Temple's bound for an excited level of LiHe₂H₅¹¹⁺ as a piece of the simple cubic lattice

Nuclei 1–8, of charges 2, 1, 1, 3, 1, 1, 2, 1, are fixed at (0,1,0), (0,1,1), (1,0,0), (1,1,0), (1,1,1), (1,2,0), (2,1,0) and (2,1,1), in units of 1.5. An electron in ℝ³, at distances r₁, …, r₈ from them, has H = −½Δ − 2/r₁ − 1/r₂ − 1/r₃ − 3/r₄ − 1/r₅ − 1/r₆ − 2/r₇ − 1/r₈ in atomic units. We enclose the lowest level E that transforms like y under C₂v, about the centroid, from a trial function's mean ⟨H⟩ and variance σ².

Bounds are rounded outwards (lower ones down, upper ones up), and gaps come from the printed numbers. Each basis's ⟨H⟩ and Eckart's numerator are rounded up, and ρ and Eckart's denominator down.

The point group C₂v makes the sites within {1,7}, {2,8} and {3,6} equivalent. The distances, which the sums use unrounded, are
site | to 1 | to 2 | to 3 | to 4 | to 5 | to 6 | to 7 | to 8 | others' charge/distance, summed
1 | 0 | 1.5 | 2.12 | 1.5 | 2.12 | 2.12 | 3 | 3.35 | 5.05
2 | 1.5 | 0 | 2.60 | 2.12 | 1.5 | 2.60 | 3.35 | 3 | 5.11
3 | 2.12 | 2.60 | 0 | 1.5 | 2.12 | 3 | 2.12 | 2.60 | 5.46
4 | 1.5 | 2.12 | 1.5 | 0 | 1.5 | 1.5 | 1.5 | 2.12 | 5.61
5 | 2.12 | 1.5 | 2.12 | 1.5 | 0 | 2.12 | 2.12 | 1.5 | 6.16

All trial functions below have E's symmetry. If ρ is at most the next level of that symmetry, then ⟨(H−E)(H−ρ)⟩ ≥ 0, so E ≥ ⟨H⟩ − σ²/(ρ − ⟨H⟩) once ⟨H⟩ < ρ. Birman–Schwinger with N Sturmian shells on each of the 8 sites and a bounded tail certifies these floors under the first three such levels:
N | lowest | second | third | time
2 | −11.0 | −10.2 | −9.39 | 20 ms
4 | −6.69 | −5.18 | −5.05 | 20 ms
6 | −6.39 | −4.65 | −4.23 | 60 ms
8 | −6.36 | −4.63 | −4.13 | 0.1 s
12 | −6.351 | −4.617 | −4.108 | 2.5 s
So take ρ = −4.62.

As a first trial function u, add up
6e^(−0.4rᵢ²) + 10e^(−2rᵢ²) + 2e^(−12rᵢ²) for i = 3, and its negative for i = 6.
With T = −½Δ and V = T − H, normalized u has ⟨T⟩ = 1.246, ⟨V⟩ = 6.678, ‖Tu‖² = 3.80, 2⟨Tu,Vu⟩ = 20.93 and ⟨V²⟩ = 48.40. So ⟨H⟩ is in [−5.432, −5.431] and σ² = ‖Hu‖² − ⟨H⟩² ≈ 3.80 − 20.93 + 48.40 − 29.50, from unrounded integrals, is at most 1.78, which gives E ≥ −5.432 − 1.78/0.811 ≥ −7.63.

Now give each site Gaussians with exponents 0.04×2.5ʲ, j = 0–32 for s, 0–16 for p, 0–7 for d and 2–5 for f, and keep their combinations of that symmetry; the interval integrals take 27 s. Temple uses the Ritz vector, and Lehmann's bound is Temple's maximized over the basis, which grows in j or in angular momentum, whichever gives the smaller σ². The split is the percentage of σ² within 0.06 of a site, from 0.06 to 0.6, and beyond 0.6 (uncertified).
basis | size | ⟨H⟩ | σ² ≤ | split | Temple | Lehmann | its gap/(−E)
s, j≤4 | 5 | −5.521 | 2.06 | 13/33/54 | −7.81 | −7.67 | 34%
sp, j≤4 | 35 | −6.305 | 0.691 | 19/60/21 | −6.72 | −6.67 | 5.7%
sp, j≤7 | 56 | −6.329 | 0.221 | 49/15/36 | −6.46 | −6.44 | 1.7%
sp, j≤11 | 84 | −6.3301 | 0.114 | 18/13/69 | −6.397 | −6.378 | 0.75%
spd, j≤11 | 156 | −6.3480 | 0.0256 | 80/5/15 | −6.363 | −6.360 | 0.19%
spd, j≤16 | 191 | −6.34802 | 0.00729 | 31/15/54 | −6.3523 | −6.3515 | 0.055%
spdf, j≤16 | 247 | −6.34834 | 0.00258 | 83/5/12 | −6.3499 | −6.3498 | 0.023%
spdf, j≤21 | 252 | −6.348349 | 0.000678 | 35/19/46 | −6.34875 | −6.34867 | 0.0051%
spdf, j≤26 | 257 | −6.348349 | 0.000484 | 9/26/65 | −6.34863 | −6.34856 | 0.0033%
spdf, j≤32 | 263 | −6.348349 | 0.000464 | 5/27/68 | −6.34862 | −6.34855 | 0.0032%
In the last row Temple's bound is 0.000464/1.73 ≈ 0.00027 under ⟨H⟩, and beats the Sturmian floor −6.351.

Raising the top exponent from 93132 to 9.1×10⁶ divides σ² by 3.8 and lifts Temple's bound by 0.0012, while the unrounded ⟨H⟩ moves by less than 10⁻⁹. In the row sp, j≤11, Lehmann's vector cuts Temple's error, measured from −6.348349, 1.6-fold although only 97% of it is the wanted state; 3% is the last row's second Ritz state, at −4.62.

Leaving out some of the 263 functions moves the two unrounded bounds as follows:
left out | ⟨H⟩ rises by | Lehmann falls by
j>11 | 8.2×10⁻⁷ | 0.0084
exponents up to 0.1 | 2.1×10⁻⁷ | 1.1×10⁻⁶
p | 0.037 | 0.12
d | 0.0092 | 0.0041
f | 0.00032 | 0.0018
those on {1,7} | 0.0015 | 0.0084
those on {2,8} | 5.3×10⁻⁵ | 0.00012
those on {3,6} | 0.017 | 0.054
those on {4} | 0.030 | 0.10
those on {5} | 0.00016 | 0.00045

The second level's floor from N = 2, −10.2, is under E itself and can't serve as ρ. With ρ = −5.18 from N = 4, Temple's last gap would be 0.00040 in place of 0.00027. Lehmann's method with two levels under ρ = −4.11 gives E ≥ −6.34851. Its floor for the second level of this symmetry is no better than the Sturmian one, which, with the second Ritz value, puts that level in [−4.61700, −4.61601], which is [1.7313, 1.7325] above E. By Eckart's inequality, at most (⟨H⟩ − E)/(ρ − E) ≤ 0.00017/1.72 ≤ 9.9×10⁻⁵ of the last Ritz vector's squared norm lies outside the true state. Altogether −6.34851 ≤ E ≤ −6.348349.